Handy–Bessis bounds for the potential −3/r − r + 2r² (five dimensions, ℓ = 0)

A particle in five dimensions has H = ½p² + V(r), with V = −3/r − r + 2r² and ħ = m = 1. Its angular momentum is ℓ = 0. Bound the lowest level of this sector, E₀.

Bounds, including derived ones, are rounded outwards (lower ones down, upper ones up). Widths come from the printed numbers.

The reduced radial function u obeys −0.5u″ + Uu = Eu, with U = r⁻² − 3r⁻¹ − r + 2r², and vanishes at the origin like r². The lowest state has no node, so μₜ = ∫rᵗ Gu dr, with G = r², are the moments of a positive measure. For a test function Gh, (H − E)Gh = GR with
  R = −0.5h″ − 2r⁻¹h′ + (2r² − r − 3r⁻¹ − E)h.
At E = E₀, ∫GRu dr = 0. Taking h = rᵗ gives
  2μₜ₊₂ − μₜ₊₁ − Eμₜ − 3μₜ₋₁ − 0.5t(t + 3)μₜ₋₂ = 0
With μ₀ = 1, in terms of E, μ₁ and μ₋₁,
  μ₂ = 0.5E + 0.5μ₁ + 1.5μ₋₁
  μ₃ = 1.5 + 0.25E + 0.25μ₁ + 0.5Eμ₁ + 1.75μ₋₁
  μ₄ = 3.25 + 0.125E + 0.25E² + 1.625μ₁ + 0.5Eμ₁ + 0.875μ₋₁ + 0.75Eμ₋₁
  μ₅ = (26 + 25E + 4E² + 97μ₁ + 6Eμ₁ + 4E²μ₁ + 43μ₋₁ + 20Eμ₋₁)/16

Their Hankel matrix must be positive, also when weighted by r⁻¹. For instance,
  μ₂ − μ₁² = 0.5E + 0.5μ₁ + 1.5μ₋₁ − μ₁² ≥ 0
  μ₁μ₃ − μ₂² = −0.25E² + 1.5μ₁ − 0.25Eμ₁ − 1.5Eμ₋₁ + 0.5Eμ₁² + 0.25μ₁μ₋₁ − 2.25μ₋₁² ≥ 0
Where that fails, some h has R > 0, which the integral above forbids at E₀. At E = 0.4,
  h = r⁴ − 9r³ + 31r² − 48.4r + 29
  h′ = 4r³ − 27r² + 62r − 48.4
  h″ = 12r² − 54r + 62
  R = 2r⁶ − 19r⁵ + 70.6r⁴ − 127.2r³ + 107r² − 21.64r − 21.4 + 9.8r⁻¹
R is positive for r > 0, with minimum 0.019 at r ≈ 1.61. As h > 0 too, the local energy E + R/h exceeds E, and E₀ > 0.4 (Barta).
At E = 1.6,
  h = r⁴ + 300r³ − 2000r² + 4450r − 3290
  h′ = 4r³ + 900r² − 4000r + 4450
  h″ = 12r² + 1800r − 4000
  R = 2r⁶ + 599r⁵ − 4301.6r⁴ + 10417r³ − 8744r² − 530r + 1914 + 970r⁻¹
R is positive for r > 0, with minimum 21 at r ≈ 1.37. Here h changes sign at r ≈ 1.80. Kept only where h < 0, so that hR < 0, the test function is a trial state of energy below E, so E₀ < 1.6.
The table has the best bounds found as more moments are used, each with an exactly checked h. Diagonalization guides the search for E. The interval's width is relative to the first excitation energy in this sector, E₁ − E₀ ≈ 4.11.

moments up to | matrix size | E₀ | width | seconds
r² | 2 | none | — | 0.01
r⁴ | 3 | ≥ −5.5 | — | 0.03
r⁶ | 4 | [0.42, 1.3] | 0.21 | 0.03
r⁸ | 5 | [0.43, 0.558] | 0.031 | 0.04
r¹⁰ | 6 | [0.515, 0.549] | 0.0083 | 0.04
r¹² | 7 | [0.5292, 0.5325] | 8.0×10⁻⁴ | 0.04
r¹⁴ | 8 | [0.5296, 0.53040] | 1.9×10⁻⁴ | 0.06
r¹⁶ | 9 | [0.530248, 0.53039] | 3.5×10⁻⁵ | 0.07
r²⁰ | 11 | [0.5302920, 0.53029444] | 5.9×10⁻⁷ | 0.1
r²⁴ | 13 | [0.53029406, 0.53029412] | 1.5×10⁻⁸ | 0.2

With moments up to r⁸: without the matrix weighted by r⁻¹, only E₀ ≥ 0.38 is found. Any positive factor may multiply both the measure and the test function, which changes the recursion. With moments up to r⁸, and factors scaled to the diagonalized state's size:

factor | E₀ | width
exp(−r) | [0.507, 0.59] | 0.020
exp(−3r) | [0.515, 0.540] | 0.0061
exp(−7r) | [0.514, 0.80] | 0.070
exp(−0.5r²) | [0.516, 0.546] | 0.0073
exp(−1.3r²) | ≤ 0.5334 | —
exp(−3r²) | ≤ 0.81 | —

With the factor exp(−3r),
  R = −0.5h″ + (3 − 2r⁻¹)h′ + (2r² − r − 4.5 + 3r⁻¹ − E)h
  2μₜ₊₂ − μₜ₊₁ − [4.5 + E]μₜ + 3(t + 1)μₜ₋₁ − 0.5t(t + 3)μₜ₋₂ = 0
At E = 0.43,
  h = r⁴ − 5r³ + 6r² + r + 2.3
  h′ = 4r³ − 15r² + 12r + 1
  h″ = 12r² − 30r + 12
  R = 2r⁶ − 11r⁵ + 12.07r⁴ + 35.65r³ − 99.98r² + 91.77r − 35.339 + 4.9r⁻¹
R is positive for r > 0, with minimum 0.034 at r ≈ 1.08. Also h > 0, so E₀ > 0.43.
At E = 0.543,
  h = r⁶ − 8r⁵ + 21r⁴ − 18r³ + 5.4r² − 13.4r − 6.3
  h′ = 6r⁵ − 40r⁴ + 84r³ − 54r² + 10.8r − 13.4
  h″ = 30r⁴ − 160r³ + 252r² − 108r + 10.8
  R = 2r⁸ − 17r⁷ + 44.957r⁶ + 4.344r⁵ − 248.103r⁴ + 533.574r³ − 536.4322r² + 284.4762r − 75.6291 + 7.9r⁻¹
R is positive for r > 0, with minimum 0.042 at r ≈ 1.49. Here h changes sign at r ≈ 2.86, so E₀ < 0.543.

moments up to | E₀ with this factor | width | seconds
r² | ≥ −0.6 | — | 0.01
r⁴ | [0.04, 1.2] | 0.28 | 0.02
r⁶ | [0.46, 0.65] | 0.046 | 0.03
r⁸ | [0.515, 0.540] | 0.0061 | 0.03
r¹⁰ | [0.5293, 0.5327] | 8.3×10⁻⁴ | 0.04
r¹² | [0.52991, 0.53039] | 1.2×10⁻⁴ | 0.05
r¹⁴ | [0.530285, 0.53036] | 1.8×10⁻⁵ | 0.06
r¹⁶ | [0.530286, 0.5302951] | 2.2×10⁻⁶ | 0.07
r²⁰ | [0.53029399, 0.53029413] | 3.4×10⁻⁸ | 0.1

Together, these bounds put E₀ in [0.53029406, 0.53029412].

Perturbation theory about the Coulomb potential −6/r, whose lowest state is r² exp(−3r), multiplies that state by 1 + h₁ + h₂ + …, with
  h₁ = (27r − 3r² − 4r³)/18
  h₂ = (28725r² − 8390r³ − 8055r⁴ + 1512r⁵ + 720r⁶)/29160
Its partial sums, of the terms as rounded, compare with the best bounds on E₀ as follows.

order | energy term | sum | (sum − nearer bound)/(E₁ − E₀)
0 and 1 | 5/6 ≈ 0.8333 | 0.8333 | 0.074
2 | −827/1944 ≈ −0.4254 | 0.4079 | −0.030
3 | 16405/78732 ≈ 0.2084 | 0.6163 | 0.021
4 | ≈ −0.3173 | 0.2990 | −0.056
5 | ≈ 1.3600 | 1.6590 | 0.27
6 | ≈ −8.0350 | −6.3760 | −1.7

Let E* be the lowest level for ℓ = 1. With test functions r³ exp(−3r) h,
  R = −0.5h″ + (3 − 3r⁻¹)h′ + (2r² − r − 4.5 + 6r⁻¹ − E)h
  2μₜ₊₂ − μₜ₊₁ − [4.5 + E]μₜ + 3(t + 2)μₜ₋₁ − 0.5t(t + 5)μₜ₋₂ = 0
  μ₂ = 2.25 + 0.5E + 0.5μ₁ − 3μ₋₁
  μ₃ = −3.375 + 0.25E + 2.5μ₁ + 0.5Eμ₁
  μ₄ = 6.875 + 2.375E + 0.25E² − 3.625μ₁ + 0.5Eμ₁ − 6.75μ₋₁ − 1.5Eμ₋₁
At E = 3.04,
  h = r⁴ − 5.6r³ + 9r² − 3.4r + 2.14
  h′ = 4r³ − 16.8r² + 18r − 3.4
  h″ = 12r² − 33.6r + 18
  R = 2r⁶ − 12.2r⁵ + 16.06r⁴ + 44.424r³ − 162.18r² + 198.696r − 109.7356 + 23.04r⁻¹
R is positive for r > 0, with minimum 0.031 at r ≈ 1.28. Also h > 0, so E* > 3.04.
At E = 3.13,
  h = r⁶ − 8.5r⁵ + 25r⁴ − 28.3r³ + 13.1r² − 12.86r − 2.47
  h′ = 6r⁵ − 42.5r⁴ + 100r³ − 84.9r² + 26.2r − 12.86
  h″ = 30r⁴ − 170r³ + 300r² − 169.8r + 26.2
  R = 2r⁸ − 18r⁷ + 50.87r⁶ + 7.255r⁵ − 347.75r⁴ + 839.609r³ − 966.533r² + 597.3918r − 188.5939 + 23.76r⁻¹
R is positive for r > 0, with minimum 0.0079 at r ≈ 1.02. Here h changes sign at r ≈ 2.92, so E* < 3.13.
Moments up to r²⁰ put E* in [3.11858853, 3.11858892], and E* − E₀ in [2.58829441, 2.58829486].